Sharing out the kinetic energy in H₆⁵⁺ as a piece of the body-centred cubic lattice

Nuclei 1–6, each of charge 1, are fixed at (0,0,0), (0,0,2), (0,2,0), (1,1,1), (2,0,2) and (2,2,2), in units of 3/√3. An electron in ℝ³, at distances r₁, …, r₆ from them, has H = −½Δ − 1/r₁ − … − 1/r₆ in atomic units. How well do fragments of fewer than 6 nuclei bound its ground energy E from below?

Bounds are rounded outwards (lower ones down, upper ones up). Gaps, and the percentages of them closed, come from the printed bounds.

The point group Cs makes the sites within {1,5} and {3,6} equivalent. The distances are
site | to 1 | to 2 | to 3 | to 4 | to 5 | to 6
1 | 0 | 3.46 | 3.46 | 3 | 4.90 | 6
2 | 3.46 | 0 | 4.90 | 3 | 3.46 | 4.90
3 | 3.46 | 4.90 | 0 | 3 | 6 | 4.90
4 | 3 | 3 | 3 | 0 | 3 | 3

If H is an average of Hamiltonians with charges on fewer sites, E is at least the average of their ground energies, since H's ground state is a trial state for each of these fragments. If each fragment's weight is shared among its images under Cs, it's enough to match the total charges 2 on {1,5}, 1 on {2}, 2 on {3,6} and 1 on {4}. Single atoms do best with charge 6 each and the weights 1/3, 1/6, 1/3 and 1/6, which gives E ≥ −18. For more sites, a search with linear programs picks weights, and charges in steps of 0.5. Beyond pairs it skips some sets of sites, favouring the most spread out. Pairs are certified in spheroidal coordinates, larger fragments by Birman–Schwinger.

With nearest-neighbour pairs:
−½Δ − 5/r₁ ≥ −12.5, weight 1/3
−½Δ − 5/r₁ − 1.5/r₄ (sites 3 apart) ≥ −13.001, weight 1/15
−½Δ − 5/r₂ − 1.5/r₄ (sites 3 apart) ≥ −13.001, weight 1/5
−½Δ − 5/r₃ − 1.5/r₄ (sites 3 apart) ≥ −13.001, weight 2/5
The charges add up: (1/3)(5) + (1/15)(5) = 2 on {1,5}; (1/5)(5) = 1 on {2}; (2/5)(5) = 2 on {3,6}; (1/15)(1.5) + (1/5)(1.5) + (2/5)(1.5) = 1 on {4}. So E ≥ −(1/3)(12.5) − (1/15)(13.001) − (1/5)(13.001) − (2/5)(13.001) ≥ −12.834.

With all pairs:
−½Δ − 3/r₁ − 3/r₆ (sites 6 apart) ≥ −5.001, weight 2/3
−½Δ − 3/r₂ − 3/r₄ (sites 3 apart) ≥ −5.511, weight 1/3
The charges add up: (2/3)(3) = 2 on {1,5}; (1/3)(3) = 1 on {2}; (2/3)(3) = 2 on {3,6}; (1/3)(3) = 1 on {4}. So E ≥ −(2/3)(5.001) − (1/3)(5.511) ≥ −5.171.

With triples:
−½Δ − 2/r₁ − 2/r₄ − 2/r₅ (sites 3, 4.90, 3 apart) ≥ −3.365, weight 1/2
−½Δ − 2/r₂ − 2/r₃ − 2/r₆ (sites 4.90, 4.90, 4.90 apart) ≥ −2.853, weight 1/2
The charges add up: (1/2)(4) = 2 on {1,5}; (1/2)(2) = 1 on {2}; (1/2)(4) = 2 on {3,6}; (1/2)(2) = 1 on {4}. So E ≥ −(1/2)(3.365) − (1/2)(2.853) ≥ −3.109.

With quadruples:
−½Δ − 1.5/r₁ − 1.5/r₂ − 1.5/r₄ − 1.5/r₆ (sites 3.46, 3, 6, 3, 4.90, 3 apart) ≥ −2.677, weight 2/3
−½Δ − 1.5/r₁ − 1.5/r₃ − 1.5/r₅ − 1.5/r₆ (sites 3.46, 4.90, 6, 6, 4.90, 3.46 apart) ≥ −2.193, weight 1/3
The charges add up: (2/3)(1.5) + (1/3)(3) = 2 on {1,5}; (2/3)(1.5) = 1 on {2}; (2/3)(1.5) + (1/3)(3) = 2 on {3,6}; (2/3)(1.5) = 1 on {4}. So E ≥ −(2/3)(2.677) − (1/3)(2.193) ≥ −2.516.

All 6 nuclei together, with 10 Sturmian shells each, give −2.205 ≤ E ≤ −2.191 in 2.5 s. Gaps are measured from −2.191.
fragments | site sets tried | lower | gap/(−E) | previous gap closed | added time
atoms | 4 | −18 | 722% | – | –
nearest-neighbour pairs | 3 | −12.834 | 486% | 33% | 0.2 s
all pairs | 9 | −5.171 | 136% | 72% | 0.2 s
triples | 9 | −3.109 | 42% | 69% | 7.7 s
quadruples | 7 | −2.516 | 15% | 65% | 16 s

By weight, the chosen pairs are 5.00 apart, against 4.03 over all 15 pairs. Searching again without one pair and its equivalents takes −5.171 to −5.246 for {1,6} and −5.209 for {2,4}. The pair bound lets each fragment choose its own state, with these uncertified moments:
state | ⟨−½Δ⟩ | ⟨1/r⟩ at 1,5 | ⟨1/r⟩ at 2 | ⟨1/r⟩ at 3,6 | ⟨1/r⟩ at 4
{1,6}, charges 3, 3 | 4.50 | 1.58 | – | 1.58 | –
{2,4}, charges 3, 3 | 4.44 | – | 1.66 | – | 1.66
all 6 | 0.50 | 0.364 | 0.395 | 0.323 | 0.929
On average they pay 4.48 of kinetic energy for 9.65 of attraction, where the real state pays 0.50 for 2.7.

The nuclei repel by at least 3.971, so the −3.109 from triples, unlike the atoms' bound, puts this geometry above −0.5, the energy of hydrogen and 5 distant bare nuclei.